Weighted Anderson clusters for a spin-½ Heisenberg strip with six sites, one triangle and one pentagon per cell

Each cell n ∈ ℤ has spins aₙ, bₙ, cₙ, dₙ, fₙ and gₙ of length ½ (ħ = 1), and

H = Σₙ [aₙ·bₙ + aₙ·cₙ + bₙ·cₙ + bₙ·dₙ + cₙ·fₙ + dₙ·gₙ + fₙ·gₙ + fₙ·aₙ₊₁].

Bound the ground-state energy per cell, e, by sharing each coupling among its copies in a finite cluster, equally and then optimally.

Gaps come from the printed, rounded bounds.

If the translates of K add up to H, then e is at least K's lowest level. All bounds are verified and rounded outwards. On the consecutive sites a₁, b₁, c₁, d₁, f₁, g₁, a₂ (written a₁…a₂), equal shares give

K = a₁·b₁ + a₁·c₁ + b₁·c₁ + b₁·d₁ + c₁·f₁ + d₁·g₁ + f₁·g₁ + f₁·a₂.

The sectors of K begin at −2.8511 for total spin ½ (14 multiplets), −2.123 for 3/2 (14), −0.334 for 5/2 (6) and 2 for 7/2 (1). So e ≥ −2.852.

On f₁…a₃, equal shares give

K = a₂·b₂ + a₂·c₂ + b₂·c₂ + b₂·d₂ + c₂·f₂ + d₂·g₂ + (1/2) (f₁·g₁ + f₂·g₂ + f₁·a₂ + f₂·a₃).

The sectors of K begin at −2.930 for total spin ½ (42 multiplets), −2.537 for 3/2 (48), −1.711 for 5/2 (27), −0.213 for 7/2 (8) and 2 for 9/2 (1). So e ≥ −2.930.

The lowest multiplet has ⟨f₁·g₁⟩ = −0.71 and ⟨f₂·g₂⟩ = −0.21; ⟨f₁·a₂⟩ = −0.18 and ⟨f₂·a₃⟩ = −0.27. To first order, moving part of a positive coupling to a copy with a higher mean raises the level. Optimizing and rounding gives

K = a₂·b₂ + a₂·c₂ + b₂·c₂ + b₂·d₂ + c₂·f₂ + d₂·g₂ + f₂·g₂ + 0.5 f₁·a₂ + 0.5 f₂·a₃.

The sectors of K begin at −2.758 for total spin ½, −2.758 for 3/2, −1.944 for 5/2, −0.240 for 7/2 and 2 for 9/2. So e ≥ −2.758. These shares leave g₁ out altogether. This cluster's −2.757 in the table below uses the shares before rounding.

Matrix-product states of bond dimension χ give e ≤ −2.297 (χ = 2), −2.633 (χ = 4), −2.722 (χ = 8) and −2.724 (χ = 16 to 48). For 13 of the 35 clusters tried, picked by their results, the table has the lower bound with equal shares, that level's total spin, and the bound with optimized shares. A gap is the distance to −2.724 as a fraction of |e| ≈ 2.724.

cluster | spins | states | equal shares | total spin | gap | optimized | gap | time
a₁…a₂ | 7 | 128 | −2.852 | ½ | 4.7% | −2.852 | 4.7% | 0.02 s
b₁…c₂ | 8 | 256 | −2.908 | 0 | 6.8% | −2.849 | 4.6% | 0.04 s
a₁…c₂ | 9 | 512 | −2.876 | ½ | 5.6% | −2.783 | 2.2% | 0.05 s
b₁…d₂ | 9 | 512 | −2.977 | ½ | 9.3% | −2.825 | 3.7% | 0.05 s
c₁…f₂ | 9 | 512 | −3.129 | ½ | 15% | −3.113 | 14% | 0.04 s
d₁…g₂ | 9 | 512 | −3.021 | ½ | 11% | −2.895 | 6.3% | 0.06 s
f₁…a₃ | 9 | 512 | −2.930 | ½ | 7.6% | −2.757 | 1.2% | 0.06 s
g₁…b₃ | 9 | 512 | −3.029 | ½ | 11% | −2.852 | 4.7% | 0.04 s
d₁…a₃ | 10 | 1024 | −2.870 | 1 | 5.4% | −2.757 | 1.2% | 0.1 s
f₁…c₃ | 11 | 2048 | −2.981 | ½ | 9.4% | −2.754 | 1.1% | 0.2 s
f₁…d₃ | 12 | 4096 | −3.172 | 0 | 16% | −2.750 | 0.95% | 0.4 s
a₁…a₃ | 13 | 8192 | −2.789 | ½ | 2.4% | −2.739 | 0.55% | 0.4 s
g₁…a₄ | 14 | 16384 | −2.789 | degenerate | 2.4% | −2.739 | 0.55% | 1 s

So −2.739 ≤ e ≤ −2.724. The lower bound comes from the row a₁…a₃, by a separate certificate that is not printed. Optimized, f₁…a₃ already beats the −2.789 of 13 spins with equal shares. The cluster c₁…f₂, which cuts a₁·c₁, b₁·c₁, b₁·d₁ on the left and d₂·g₂, f₂·g₂, f₂·a₃ on the right, leaves an optimized gap of 0.389, which is 12 times the 0.033 of f₁…a₃, which cuts c₁·f₁, d₁·g₁ on the left and a₃·b₃, a₃·c₃ on the right.

On a₁…a₃, the rounded shares below, listed from left to right, prove e ≥ −2.742. This cluster's −2.739 in the table above uses the shares before rounding. At the optimum, some state of the lowest level gives all copies of a term one mean. The means are uncertified.

term | copies' means at equal shares | new shares | common mean at the optimum | trial state
aₙ·bₙ | −0.43, −0.35 | 0.03, 0.97 | −0.379 | −0.396
aₙ·cₙ | −0.45, −0.46 | 0.11, 0.89 | −0.423 | −0.410
bₙ·cₙ | 0.16, 0.15 | 0.21, 0.79 | 0.141 | 0.145
bₙ·dₙ | −0.51, −0.52 | 0.15, 0.85 | −0.527 | −0.521
cₙ·fₙ | −0.47, −0.38 | 0.44, 0.56 | −0.471 | −0.479
dₙ·gₙ | −0.44, −0.43 | 0.33, 0.67 | −0.422 | −0.430
fₙ·gₙ | −0.41, −0.34 | 0.51, 0.49 | −0.395 | −0.399
fₙ·aₙ₊₁ | −0.24, −0.47 | 0.72, 0.28 | −0.263 | −0.233

With coupling J on fₙ·aₙ₊₁, the cluster f₁…a₃ has these rounded best shares. The upper bounds use χ ≤ 16.

J | equal-share bound | shares of fₙ·gₙ | fₙ·aₙ₊₁ | e ≥ | e ≤
0.25 | −2.830 | 0, 1 | 0, 0.25 | −2.6289 | −2.6218
0.5 | −2.849 | 0, 1 | 0.25, 0.25 | −2.6496 | −2.6407
1.5 | −3.076 | 0, 1 | 0.75, 0.75 | −2.935 | −2.858
2 | −3.301 | 0, 1 | 0.5, 1.5 | −3.240 | −3.213